Where are the electrons of Fm⁷⁷⁺?

Fm⁷⁷⁺ (vanadium-like fermium) has 23 electrons and a fixed nucleus, with H = Σᵢ(−½∇ᵢ² − 100/rᵢ) + W (continuum, nonrelativistic, atomic units), where W sums 1/rᵢⱼ over 253 pairs. Let n count the electrons within R of the nucleus. Bound ⟨n⟩ in an exact ground state, of energy E, for R = 0.02, 0.074 and 0.21 bohr.

Bounds are rounded outwards (lower ones down, upper ones up). The gap and percentages come from the printed numbers.

The Hartree–Fock determinant [Ar] 3d⁵ ⁶S gives E ≤ −24647. So for any number t, a lower bound L on H + tn gives, in the ground state, t⟨n⟩ ≥ L − E ≥ L + 24647. Smearing the 23 electrons to Gaussians of width s lowers their repulsion, and their difference from a screening charge (charges q shaped like exp(−r²/a²)) has a positive Coulomb energy. Dropping that square gives Onsager's inequality W ≥ Σᵢu(rᵢ) − D, with u(r) = maxₛ[Σq erf(r/√(a² + s²))/r − 1/(√(2π)s)] and D = ΣΣqq′/√(π(a² + a′²)). That leaves independent electrons, whose lowest levels we add up. At t = 0, (q, a) = (1.9, 0.015), (6.8, 0.045), (14.1, 0.12) gives D ≤ 2568.38 (the unrounded sum of self-energies near 96.0, 410, 661 and cross terms near 307, 250, 844). At a few radii, with one term for each Gaussian and the smeared electron's self-energy last, adding the terms as rounded:

r | best s | u(r) | screened charge 100 − ru
0.01 | 0.011 | 105 + 163 + 132 − 36 = 364 | 96.4
0.02 | 0.013 | 80 + 154 + 131 − 31 = 334 | 93.3
0.05 | 0.023 | 37.6 + 114.0 + 123.3 − 17.3 = 257.6 | 87.1
0.1 | 0.039 | 19.0 + 66.8 + 104.0 − 10.2 = 179.6 | 82.0
0.2 | 0.078 | 9.5 + 33.9 + 67.1 − 5.1 = 105.4 | 78.9

Lower bounds on the filled levels of −½∇² − 100/r + u are 1s² −4651.56, 2s² −1007.50, 2p⁶ −988.33, 3s² −403.00, 3p⁶ −394.38, 3d⁵ −379.18, so E ≥ −22316.28 − 2568.38 ≥ −24885. That gap, 238 or 0.97% of the upper bound's size, gets divided by t, so t can't be small, while a large t distorts the atom.

The term tn is a barrier of radius R for t > 0, which bounds the count from below, and a well for t < 0, which bounds it from above. The screening is refitted each time. The table has the best t tried from a round series, and, if that gives information, a smaller and a larger one (or two smaller ones for the well at R = 0.21, where the deepest tried was best).

R | t | L | count
0.02 | 700 | −23534 | ≥ 1.5
0.02 | 1500 | −22102 | ≥ 1.6
0.02 | 3000 | −19848 | ≥ 1.5
0.02 | −700 | −26337 | ≤ 2.5
0.02 | −1500 | −28132 | ≤ 2.4
0.02 | −3000 | −31997 | ≤ 2.5
0.074 | 150 | −23428 | ≥ 8.1
0.074 | 300 | −22054 | ≥ 8.6
0.074 | 700 | −19096 | ≥ 7.9
0.074 | −100 | −25906 | ≤ 12.6
0.074 | −200 | −26988 | ≤ 11.8
0.074 | −500 | −30804 | ≤ 12.4
0.21 | 70 | −23361 | ≥ 18.3
0.21 | 150 | −21707 | ≥ 19.6
0.21 | 300 | −19326 | ≥ 17.7
0.21 | −300 | −31633 | ≤ 23.3 (no information)
0.21 | −700 | −40758 | ≤ 23.1 (no information)
0.21 | −1500 | −59094 | ≤ 22.97

For the barrier of height 1500 and radius 0.02, (q, a) = (1.9, 0.017), (6.9, 0.05), (13.9, 0.12) gives D ≤ 2465.40 and, per electron, the lower bounds 1s² −3599.80, 2p⁶ −938.83, 2s² −927.23, 3s² −383.64, 3d¹⁰ −380.21, 3p −380.17, so H + tn ≥ −19636.59 − 2465.40 ≥ −22102. Hence ⟨n⟩ ≥ (−22102 + 24647)/1500 ≥ 1.6.

For the well of depth 1500 and radius 0.02, (q, a) = (2.2, 0.015), (6.7, 0.041), (14.2, 0.12) gives D ≤ 2754.90 and, per electron, the lower bounds 1s² −5813.32, 2p⁶ −1069.39, 2s² −1064.14, 3s² −415.65, 3p⁶ −415.39, 3d⁵ −376.25, so H + tn ≥ −25376.15 − 2754.90 ≥ −28132. Hence ⟨n⟩ ≤ (−28132 + 24647)/(−1500) ≤ 2.4.

Taking the best rows, and that the count lies between 0 and 23:

R | subshells with ⟨r⟩ < R | determinant's count | certified count | enclosed charge 100 − ⟨n⟩
0.02 | 1s | 2.0 | 1.6 to 2.4 | 97.6 to 98.4
0.074 | 1s 2s 2p | 9.9 | 8.6 to 11.8 | 88.2 to 91.4
0.21 | 1s 2s 2p 3s 3p 3d | 22.0 | 19.6 to 22.97 | 77.03 to 80.4

The intervals span 40%, 32% and 15% of the determinant's counts. On average at most 3.4 electrons lie beyond 0.21 bohr, and at least 0.03 do.